The 5fπ level of BBe⁸⁺ at R = 2 bohr

An electron in ℝ³ has H = −½Δ − 5/r_A − 4/r_B in atomic units, with A and B fixed 2 apart. In ξ = (r_A+r_B)/2 and η = (r_B−r_A)/2, 5fπ has axial angular momentum m = 1, one node in ξ and 2 nodes in η. We enclose the 5fπ eigenvalue E.

Bounds are rounded outwards (lower ones down, upper ones up). Gaps and percentages come from the printed numbers, unless stated otherwise.

At R = 0 the level is the 5f state of charge 9, at −81/50. 3pπ, 4dπ and 5fπ never cross, so at large R they end at −25/18 (n = 3 on A), −8/9 (n = 3 on B) and −25/32 (n = 4 on A), 5fπ with parabolic numbers n₁ = 1, n₂ = 1.

With E = −(1/2)p², 2r_Ar_B(H−E) splits into
X = −∂(ξ²−1)∂ + 1/(ξ²−1) + p²(ξ²−1) − 18ξ on ξ > 1 and Y = −∂(1−η²)∂ + 1/(1−η²) + p²(1−η²) − 2η on |η| < 1.
Let α be X's second eigenvalue, and β Y's third. Both grow with p, and they cancel at the p of 5fπ. So any p and λ with α ≥ λ ≥ −β prove E ≥ −(1/2)p², and the reverse inequalities prove the reverse.

For a lower bound take p = 1.875 and λ = −13.9, and put ν = 18/2p = 24/5 and x = 3.75(ξ−1). Expand in Laguerre functions, f = √x e^(−x/2) Σ cₖLₖ⁽¹⁾(x), whose squared norms go as the binomials C(k+1,1). X is the diagonal 7.5(k+1) − ν(ν−1) − 18, plus D†D with D = x d/dx + x/2 − 19/5, minus 1.875/(x+7.5). D†D is a sum of squares that link neighbouring k. The last term is −1/4 plus more squares, since f²x/(x+7.5) is the minimum of (f−d)² + xd²/7.5 over a second series d with coefficients dₖ. Dropping the squares that reach k ≥ 4 can only lower X + 13.9. It leaves a diagonal tail ≥ 14.9 and this form, exact in the proof and rounded here:
−15.09c₀² − 15.18c₁² − 0.27c₂² + 29.64c₃² + (3.3c₀ + 2c₁)² + 2(2.3c₁ + 3c₂)² + 3(1.3c₂ + 4c₃)² + 0.25(c₀ − d₀)² + 0.5(c₁ − d₁)² + 0.75(c₂ − d₂)² + (c₃ − d₃)² + 0.06667(d₀ − d₁)² + 0.2(d₁ − d₂)² + 0.4(d₂ − d₃)².
Gaussian elimination, here and below on the exact form, gives the pivots 0.317 (d₀), −4.15 (c₀), 0.753 (d₁), 9.95 (c₁), 1.29 (d₂), 4.19 (c₂), 1.27 (d₃), 20.4 (c₃). Each negative one counts an eigenvalue under λ, and with one negative pivot, α ≥ −13.9.

On series Σ (2l+1)uₗPₗ⁽¹⁾(η) of associated Legendre functions, Y − 13.9 has the form Σ C(l+1,2)[(2l+1)(l²+l−15.9)uₗ² + 2(l+2)(uₗ−uₗ₊₁)² + 3.515625(l+2)(l+3)(uₗ−uₗ₊₂)²/(2l+3)]. Dropping the squares that reach l ≥ 7 leaves a tail ≥ 40.1 and this symmetric 6×6 band matrix:
l | diagonal | to l+1 | to l+2 | pivot
1 | −27.26 | −6 | −8.438 | −27.3
2 | −88.37 | −24 | −30.13 | −87.0
3 | −1.05 | −60 | −70.31 | 7.19
4 | 713.4 | −120 | −134.2 | 343
5 | 2727 | −210 | – | 877
6 | 7470 | – | – | 7179
With 2 negative pivots, β ≥ 13.9 and E ≥ −(1/2)(1.875)² ≥ −1.758.

For an upper bound keep every square, but set the coefficients with k ≥ 4 or l ≥ 7 to zero, which can only raise α and β. At p = 1.86, λ = −14 and ν = 150/31, X + 14 gives
−15.38c₀² − 15.89c₁² − 1.513c₂² + 27.74c₃² + (3.339c₀ + 2c₁)² + 2(2.339c₁ + 3c₂)² + 3(1.339c₂ + 4c₃)² + 4(0.3387c₃)² + 0.25(c₀ − d₀)² + 0.5(c₁ − d₁)² + 0.75(c₂ − d₂)² + (c₃ − d₃)² + 0.06720(d₀ − d₁)² + 0.2016(d₁ − d₂)² + 0.4032(d₂ − d₃)² + 0.6720d₃²,
with pivots 0.317 (d₀), −4.18 (c₀), 0.755 (d₁), 9.75 (c₁), 1.30 (d₂), 2.21 (c₂), 1.94 (d₃), −39.5 (c₃), so α < −14. Y − 14 gives Σ C(l+1,2)[(2l+1)(l²+l−16)uₗ² + 2(l+2)(uₗ−uₗ₊₁)² + 3.4596(l+2)(l+3)(uₗ−uₗ₊₂)²/(2l+3)]:
l | diagonal | to l+1 | to l+2 | pivot
1 | −27.70 | −6 | −8.303 | −27.7
2 | −90.35 | −24 | −29.65 | −89.0
3 | −6.505 | −60 | −69.19 | 1.52
4 | 701.7 | −120 | −132.1 | −1110
5 | 2933 | −210 | – | 5484
6 | 8125 | – | – | 8139
With 3 negative pivots, β < 14 and E < −1.729.

Keeping N Laguerre and L Legendre terms, and tuning p, gives these bounds on E. The spreads are the distances between the two bounds on α, and on β, at the true p.
N | L | α spread | β spread | lower | upper | gap/(−E) | time
0 | 0 | – | – | −2.80 | none | – | 7 ms
3 | 4 | 0.4 | 2 | −1.92 | −1.71 | 12% | 8 ms
4 | 6 | 0.001 | 0.004 | −1.74753 | −1.74703 | 0.029% | 7 ms
5 | 8 | 1×10⁻⁵ | 2×10⁻⁶ | −1.7471086 | −1.7471074 | 6.9×10⁻⁵% | 9 ms
6 | 10 | 3×10⁻⁷ | 2×10⁻¹⁰ | −1.747107941 | −1.747107913 | 1.6×10⁻⁶% | 9 ms
The first row, with no squares, solves 8p + 9/p − 81/p² = 8.25. With long cuts but one whole group of squares omitted, the bound is −2.30 without D†D (32% too low), −1.95 without p²(1−η²) (12% too low), −1.94 without 2(1−η) (11% too low) and −1.7540 without the differences of the dₖ (0.39% too low).

Uncertified, the eigenfunctions of X and Y for 5fπ have ⟨ξ⟩ = 2.203, ⟨ξ²⟩ = 6.087, ⟨η⟩ = −0.032 and ⟨η²⟩ = 0.454. So ⟨1/r_A⟩ = (2.203 − 0.032)/(6.087 − 0.454) = 0.385, ⟨1/r_B⟩ = (2.203 + 0.032)/(6.087 − 0.454) = 0.397. Their unrounded values give ⟨−½Δ⟩ = 1.77 and, by the virial theorem, dE/dR = −0.0098.

Changing B's charge at R = 2, cuts that reach a gap of 0.01% before rounding give:
Z_B | p | N | L | E
0 | 1.0 | 5 | 7 | [−0.50002, −0.49999]
1 | 1.2 | 5 | 7 | [−0.73903, −0.73900]
2 | 1.4 | 5 | 7 | [−1.0299, −1.0298]
3 | 1.7 | 5 | 7 | [−1.3684, −1.3682]
4 | 1.9 | 4 | 7 | [−1.7472, −1.7470]
5 | 2.1 | 4 | 4 | [−2.1599, −2.1597]